Three quarks of masses 2, 3 and 5 with a Coulomb strength of 0.4

In the 3D continuum (ħ = 1), with no exchange symmetry imposed, H = p₁²/4 + p₂²/6 + p₃²/10 + Σ (rᵢⱼ − 0.4/rᵢⱼ). Bound the lowest energy E at zero total momentum.

Final and intermediate bounds are rounded outwards (lower ones down, upper ones up), with their coefficients rounded in the safe direction. Gaps come from the printed numbers.

1. Sharing the kinetic energy. Each of these momenta is conjugate to its pair's separation, and is squared using p₁ + p₂ + p₃ = 0:
k₁₂ = 0.58p₁ − 0.42p₂, k₁₂² = 0.58p₁² + 0.42p₂² − 0.2436p₃²
k₁₃ = 2p₁/3 − p₃/3, k₁₃² = 2p₁²/3 − 2p₂²/9 + p₃²/3
k₂₃ = 0.6p₂ − 0.4p₃, k₂₃² = −0.24p₁² + 0.6p₂² + 0.4p₃²
The kinetic energy is at least 0.239k₁₂² + 0.237k₁₃² + 0.198k₂₃², term by term:
p₁²: 0.58·0.239 + (2/3)·0.237 − 0.24·0.198 ≤ 1/4
p₂²: 0.42·0.239 − (2/9)·0.237 + 0.6·0.198 ≤ 1/6
p₃²: −0.2436·0.239 + (1/3)·0.237 + 0.4·0.198 ≤ 0.1

2. The pairs. H is at least the sum of three pair Hamiltonians, each its ak² plus its potential. If φu > 0 and Q = r(h − ε)(φu)/φ ≥ 0, then h ≥ ε, by Barta's inequality. The polynomial u is the series solution of Q = 0, cut off and rounded down.
As 0.239 ≥ 1/4.19, pair 12 is at least h/4.19, with h = −∇² − 1.676/r + 4.19r.
ε = 3.43, φ = exp(−3.5r): Q = −ru″ − (2 − 7r)u′ + (5.324 − 15.68r + 4.19r²)u.
Then u = 1 + 2.662r + 2.854r² + 1.466r³ gives Q ≥ 0.002488r + 0.008536r² + 4.9940r³ − 11.029r⁴ + 6.1425r⁵ ≥ 0, as 11.029² ≤ 4·4.9940·6.1425.
As 0.237 ≥ 1/4.22, pair 13 is at least h/4.22, with h = −∇² − 1.688/r + 4.22r.
ε = 3.43, φ = exp(−3.5r): Q = −ru″ − (2 − 7r)u′ + (5.312 − 15.68r + 4.22r²)u.
Then u = 1 + 2.656r + 2.836r² + 1.445r³ gives Q ≥ 0.004672r + 0.002752r² + 4.7606r³ − 10.690r⁴ + 6.0979r⁵ ≥ 0, as 10.690² ≤ 4·4.7606·6.0979.
As 0.198 ≥ 1/5.06, pair 23 is at least h/5.06, with h = −∇² − 2.024/r + 5.06r.
ε = 3.44, φ = exp(−3.7r): Q = −ru″ − (2 − 7.4r)u′ + (5.376 − 17.13r + 5.06r²)u.
Then u = 1 + 2.688r + 2.868r² + 1.406r³ gives Q ≥ 0.003888r + 0.007328r² + 3.2442r³ − 9.5727r⁴ + 7.1143r⁵ ≥ 0, as 9.5727² ≤ 4·3.2442·7.1143.
So E ≥ 3.43/4.19 + 3.43/4.22 + 3.44/5.06 ≥ 2.311.

3. A Gaussian. Take ψ = exp(−(2r₁₂² + 3r₁₃² + 4r₂₃²)/2), and read its coefficients as conductances, with Laplacian
L = [5, −2, −3; −2, 6, −4; −3, −4, 7].
With node 3 grounded, its inverse is [6, 2; 2, 5]/26.
The resistances Rᵢⱼ are 7 (12), 6 (13) and 5 (23), over 26. Each component of rᵢⱼ has the variance Rᵢⱼ/2, so ⟨r⟩ = 2√(R/π) and ⟨1/r⟩ = 2/√(πR), while ⟨pᵢ²⟩ = 3Lᵢᵢ/2. The kinetic energy is (3/4)(5/2 + 6/3 + 7/5) = 4.425, Σ⟨1/r⟩ = 2√(26/π)·(1/√7 + 1/√6 + 1/√5) ≥ 7.0966, and Σ⟨r⟩ = 2(√7 + √6 + √5)/√(26π) ≤ 1.6224.

4. The upper bound. Stretching that state by t gives ⟨H⟩ ≤ 4.425/t² + 1.6224t − 2.8386/t. At t = 1.43, E ≤ 2.499.

Result: 2.311 ≤ E ≤ 2.499. The gap is 8.7% of the trial state's kinetic energy, 4.425/1.43² ≈ 2.16. Exact pair levels, which guided each ε, would give 2.378, and a basis of Gaussians gives 2.420 (both uncertified).

Second case. With no exchange symmetry imposed, H = p₁²/4 + p₂²/6 + p₃²/10 + Σ (rᵢⱼ − 1/rᵢⱼ).

1. Sharing the kinetic energy.
k₁₂ = 0.6p₁ − 0.4p₂, k₁₂² = 0.6p₁² + 0.4p₂² − 0.24p₃²
k₁₃ = 2p₁/3 − p₃/3, k₁₃² = 2p₁²/3 − 2p₂²/9 + p₃²/3
k₂₃ = 0.6p₂ − 0.4p₃, k₂₃² = −0.24p₁² + 0.6p₂² + 0.4p₃²
The kinetic energy is at least 55k₁₂²/228 + 3k₁₃²/13 + 50k₂₃²/247, term by term:
p₁²: 0.6·(55/228) + (2/3)(3/13) − 0.24·(50/247) = 1/4
p₂²: 0.4·(55/228) − (2/9)(3/13) + 0.6·(50/247) = 1/6
p₃²: −0.24·(55/228) + (1/3)(3/13) + 0.4·(50/247) = 0.1

2. The pairs.
As 55/228 ≥ 1/4.15, pair 12 is at least h/4.15, with h = −∇² − 4.15/r + 4.15r.
ε = −1.80, φ = exp(−3.7r): Q = −ru″ − (2 − 7.4r)u′ + (3.25 − 11.89r + 4.15r²)u.
Then u = 1 + 1.625r + 0.9027r² gives Q ≥ 0.00005r + 1.1224r² − 3.9894r³ + 3.7462r⁴ ≥ 0, as 3.9894² ≤ 4·1.1224·3.7462.
As 3/13 ≥ 1/4.34, pair 13 is at least h/4.34, with h = −∇² − 4.34/r + 4.34r.
ε = −2.18, φ = exp(−3.8r): Q = −ru″ − (2 − 7.6r)u′ + (3.26 − 12.26r + 4.34r²)u.
Then u = 1 + 1.63r + 0.906r² gives Q ≥ 0.0058r + 1.080r² − 4.034r³ + 3.932r⁴ ≥ 0, as 4.034² ≤ 4·1.080·3.932.
As 50/247 ≥ 1/4.94, pair 23 is at least h/4.94, with h = −∇² − 4.94/r + 4.94r.
ε = −3.52, φ = exp(−4.1r): Q = −ru″ − (2 − 8.2r)u′ + (3.26 − 13.29r + 4.94r²)u.
Then u = 1 + 1.63r + 0.898r² gives Q ≥ 0.0018r + 0.9319r² − 3.883r³ + 4.436r⁴ ≥ 0, as 3.883² ≤ 4·0.9319·4.436.
So E ≥ −1.80/4.15 − 2.18/4.34 − 3.52/4.94 ≥ −1.649.

3. A Gaussian. As in the last case.

4. The upper bound. Stretching that state by t gives ⟨H⟩ ≤ 4.425/t² + 1.6224t − 7.0966/t. At t = 1, E ≤ −1.049.

Result: −1.649 ≤ E ≤ −1.049. The gap is 13.5% of the trial state's kinetic energy, 4.425/1² ≈ 4.43. Exact pair levels would give −1.579, and a basis of Gaussians gives −1.414 (both uncertified).